Certified bond orders and charges of a six-site cluster with eight bonds in the attractive Hubbard model

The six sites have one orbital each, and the eight bonds are 1–2–3–4, 1–3, 1–6, 2–4, 2–5 and 3–5. The Hamiltonian is H = −t Σ hᵢⱼ + U Σ nᵢ↑nᵢ↓, where hᵢⱼ = Σσ (c†ᵢσ cⱼσ + h.c.) hops along a bond. Here t = 1 and U = −4, so energies are in units of t.

Consider the lowest state of this finite lattice model with six electrons and total spin S = Sᶻ = 0, or the equal mixture if there are several. We bound its expectation values of 11 local operators X, such as h₁₆, n₄, n₂↑n₂↓ and S₁·S₆. A bond's order is ⟨hᵢⱼ⟩/2.

Bounds are rounded outwards (lower ones down, upper ones up). Ratios and percentages come from the printed numbers.

The one-electron levels are −3.048, −0.821, 0, 0.756, 1 and 2.113, so six free electrons close a shell below a gap of 0.756. Site by site, the frontier orbitals are (0, 0, 0, 0.71, −0.71, 0) at 0 and (0.50, 0.14, 0.14, −0.37, −0.37, −0.66) at 0.756. A Lanczos vector of spin 0 over 400 determinants shows that the lowest singlet has ⟨H⟩ ≤ −16.0109, against −15.4497 for the best determinant found, a correlation energy of 0.5612. So that singlet's ⟨X⟩ lies between the least and greatest values over all moments that obey its ceiling on ⟨H⟩, make ⟨A†B⟩ a positive semidefinite matrix, and have ⟨A†Z⟩ = 0 for Z = Σnᵢ − 6 and the total Sᶻ and S⁺. They are also invariant under spin rotations and the four permutations of the sites that preserve H. A and B run over 1, cᵢσ, nᵢ, nᵢ↑nᵢ↓, cᵢ↑cᵢ↓ and the spins Sᵢ and the families below, together with adjoints, spin-rotated images and i ↔ j.

level | added | moments | ⟨H⟩ ≥ | room under the ceiling | room/correlation energy | seconds for all X
1 | nᵢ↓cᵢ↑ on the 6 sites | 84 | −16.5044 | 0.4935 | 88% | 1.1
2 | c†ⱼ↓cᵢ↑cᵢ↓ on the 8 bonds; nᵢcⱼ↑ on the 8 bonds | 243 | −16.0848 | 0.0739 | 13% | 2.1
3 | c†c and cc on all 15 pairs (the D, Q and G conditions); c†ₖ↓cᵢ↑cᵢ↓ on the 5 pairs i, k two bonds apart; nᵢcₖ↑ on the 5 pairs i, k two bonds apart; Sᶻᵢcⱼ↑ + S⁻ᵢcⱼ↓ on the 8 bonds | 559 | −16.0232 | 0.0123 | 2.2% | 12
4 | stationarity conditions, ⟨[H, A†B]⟩ = 0, true of any eigenstate, for A and B of the form cᵢ↑ or nᵢ↓cᵢ↑ | 559 | −16.0221 | 0.0112 | 2.0% | 12

Each end of each interval on ⟨X⟩ has its own verified certificate.

X | free electrons | level 1 | level 2 | level 3 | level 4 | symmetry-averaged trial state
h₁₂ | 0.588 | [0.11, 1.11] | [0.39, 0.83] | [0.488, 0.673] | [0.531, 0.620] | 0.574
h₁₆ | 1.814 | [0.17, 1.85] | [0.87, 1.55] | [1.123, 1.405] | [1.204, 1.321] | 1.277
h₂₃ | 1.208 | [0.02, 1.50] | [0.65, 1.17] | [0.793, 1.004] | [0.850, 0.932] | 0.894
h₂₄ | 0.885 | [0.42, 0.98] | [0.63, 0.87] | [0.716, 0.814] | [0.749, 0.788] | 0.772
h₁₆ − h₁₂ | 1.226 | [−0.68, 1.56] | [0.14, 1.07] | [0.489, 0.879] | [0.590, 0.789] | 0.703
n₂ | 0.604 | [0.26, 1.28] | [0.39, 0.72] | [0.463, 0.595] | [0.495, 0.566] | 0.519
n₄ | 1.403 | [0.53, 1.79] | [1.18, 1.65] | [1.366, 1.557] | [1.399, 1.524] | 1.477
n₂↑n₂↓ | 0.091 | [0.02, 0.57] | [0.077, 0.245] | [0.109, 0.177] | [0.122, 0.163] | 0.135
n₄↑n₄↓ | 0.492 | [0.21, 0.85] | [0.51, 0.75] | [0.602, 0.698] | [0.619, 0.679] | 0.656
S₁·S₂ | −0.032 | [−0.29, 0.21] | [−0.23, 0.17] | [−0.0394, −0.0190] | [−0.0328, −0.0241] | −0.0287
S₁·S₆ | −0.309 | [−0.31, 0.31] | [−0.21, 0.21] | [−0.1167, −0.0702] | [−0.0975, −0.0868] | −0.0931

Level 2 proves that ⟨h₁₆⟩ > ⟨h₁₂⟩ and that the interaction raises ⟨S₁·S₆⟩. Level 3 proves that the interaction raises ⟨n₂↑n₂↓⟩. Subtracting level 4's intervals of h₁₆ and h₁₂ would give [0.584, 0.790], 1.04 times as wide as bounding the difference itself. Stationarity narrows the intervals by 35% for n₄ up to 77% for S₁·S₆.

A worse trial state raises the ceiling. At level 3 the interval for h₁₂ then grows like this:

ceiling raised by | room | interval | width/√room
0 | 0.0123 | [0.488, 0.673] | 1.7
0.01 | 0.0223 | [0.457, 0.704] | 1.7
0.04 | 0.0523 | [0.391, 0.768] | 1.6
0.2 | 0.2123 | [0.205, 0.947] | 1.6

From the first row to the third, the width goes as the room to the power 0.49, near the ½ expected if the least energy at fixed ⟨X⟩ is quadratic in ⟨X⟩.